One electron in F₂C₂²⁹⁺, with neighbouring nuclei 0.8 bohr apart

Nuclei of charges 6, 9, 6 and 9 are fixed in order round a square of side 0.8 bohr. In atomic units and in the continuum, an electron has h = −∇²/2 − Σ Zₖ/rₖ. Bound its lowest level E.

Final and intermediate bounds are rounded outwards (lower ones down, upper ones up), with their coefficients rounded in the safe direction and distances between nuclei down. Gaps come from the printed bounds.

1. The united atom. With kinetic shares 1/5, 3/10, 1/5, 3/10, h is an average of atoms of charge 30, so E ≥ −30²/2 = −450.

2. A ball around each nucleus. For any vector field F, −∇² ≥ div F − F². Take F outward, of size Z(1 − x²) with x = r/a, in disjoint balls of radius a, and zero outside. In a ball that leaves the potential −W, with W ≤ Z²(1 − x²)²/2 + 2Zx/a + Σ Zₖ/(dₖ − ax), summed over the other nuclei at distances dₖ. That sum is convex, so it lies below its chord. The resulting quartic is convex for x ≥ 0.6, and below that x² − x⁴/2 ≥ 0.82x². Outside the balls the attraction is harmonic, so it peaks on a surface, where it's below W. Hence E ≥ −max W.
Nuclei 1 and 3, a = 0.36: the chord runs from 18/0.8 + 6/1.131 ≤ 27.81 to 18/0.44 + 6/0.771 ≤ 48.70, so
W ≤ 45.81 + 54.23x − 36x² + 18x⁴ ≤ max(45.81 + 0.6·54.23 − 0.36·29.52, 82.04) = 82.04.
Nuclei 2 and 4, a = 0.44: the chord runs from 12/0.8 + 9/1.131 ≤ 22.96 to 12/0.36 + 9/0.691 ≤ 46.36, so
W ≤ 63.46 + 64.31x − 81x² + 81x⁴/2 ≤ max(63.46 + 64.31²/(4·66.42), 87.27) = 87.27.
So E ≥ −87.27.

3. A trial state. Put e^(−s) at nucleus 2, with s = 9r. Its kinetic energy is (1/2)·9², and its potential is 9·v(s), with v = 1/s − (1/s + 1)e^(−2s).
Charge 9 at the centre: v = 1.
Charge 12 at distance 0.8: s = 7.2 and v ≥ 0.13888.
Charge 9 at distance 0.8√2: s ≤ 10.183 and v ≥ 0.098202.
So E ≤ (1/2)·9² − 9·(9 + 12·0.13888 + 9·0.098202) ≤ −63.45.

Result: −87.27 ≤ E ≤ −63.45. Relative to the trial state's total binding, 63.45, the gaps are 609% (united atom) and 37.5% (balls). The nuclei repel by 216/0.8 + 117/(0.8√2) ≥ 373.41, so the total is at least 286.14, above the −81/2 of separated nuclei.

Second case. Nuclei of charges 6, 9, 6 and 9 are fixed in order round a square of side 1.2 bohr.

1. The united atom. As in the last case.

2. A ball around each nucleus.
Nuclei 1 and 3, a = 0.6: the chord runs from 18/1.2 + 6/1.697 ≤ 18.54 to 18/0.6 + 6/1.097 ≤ 35.47, so
W ≤ 36.54 + 36.93x − 36x² + 18x⁴ ≤ max(36.54 + 0.6·36.93 − 0.36·29.52, 55.47) = 55.47.
Nuclei 2 and 4, a = 0.6: the chord runs from 12/1.2 + 9/1.697 ≤ 15.31 to 12/0.6 + 9/1.097 ≤ 28.21, so
W ≤ 55.81 + 42.9x − 81x² + 81x⁴/2 ≤ max(55.81 + 42.9²/(4·66.42), 58.21) ≤ 62.74.
So E ≥ −62.74.

3. A trial state. Put e^(−s) at nucleus 2, with s = 9r. Its kinetic energy is (1/2)·9², and its potential is 9·v(s), with v = 1/s − (1/s + 1)e^(−2s).
Charge 9 at the centre: v = 1.
Charge 12 at distance 1.2: s = 10.8 and v ≥ 0.092592.
Charge 9 at distance 1.2√2: s ≤ 15.274 and v ≥ 0.065470.
So E ≤ (1/2)·9² − 9·(9 + 12·0.092592 + 9·0.065470) ≤ −55.80.

Result: −62.74 ≤ E ≤ −55.80. Relative to the trial state's total binding, 55.80, the gaps are 706% (united atom) and 12.4% (balls). The nuclei repel by 216/1.2 + 117/(1.2√2) ≥ 248.94, so the total is at least 186.2, above the −81/2 of separated nuclei.

Third case. Nuclei of charges 6, 9, 6 and 9 are fixed in order round a square of side 3 bohr.

1. The united atom. As in the last case.

2. A ball around each nucleus.
Nuclei 1 and 3, a = 1.5: the chord runs from 18/3 + 6/4.242 ≤ 7.415 to 18/1.5 + 6/2.742 ≤ 14.19, so
W ≤ 25.415 + 14.78x − 36x² + 18x⁴ ≤ max(25.415 + 14.78²/(4·29.52), 22.195) ≤ 27.27.
Nuclei 2 and 4, a = 1.5: the chord runs from 12/3 + 9/4.242 ≤ 6.122 to 12/1.5 + 9/2.742 ≤ 11.29, so
W ≤ 46.622 + 17.17x − 81x² + 81x⁴/2 ≤ max(46.622 + 17.17²/(4·66.42), 23.292) ≤ 47.74.
So E ≥ −47.74.

3. A trial state. Put e^(−s) at nucleus 2, with s = 9r. Its kinetic energy is (1/2)·9², and its potential is 9·v(s), with v = 1/s − (1/s + 1)e^(−2s).
Charge 9 at the centre: v = 1.
Charge 12 at distance 3: s = 27 and v ≥ 0.037037.
Charge 9 at distance 3√2: s ≤ 38.184 and v ≥ 0.026188.
So E ≤ (1/2)·9² − 9·(9 + 12·0.037037 + 9·0.026188) ≤ −46.62.

Result: −47.74 ≤ E ≤ −46.62. Relative to the trial state's total binding, 46.62, the gaps are 865% (united atom) and 2.4% (balls). The nuclei repel by 216/3 + 117/(3√2) ≥ 99.57, so the total is at least 51.83, above the −81/2 of separated nuclei.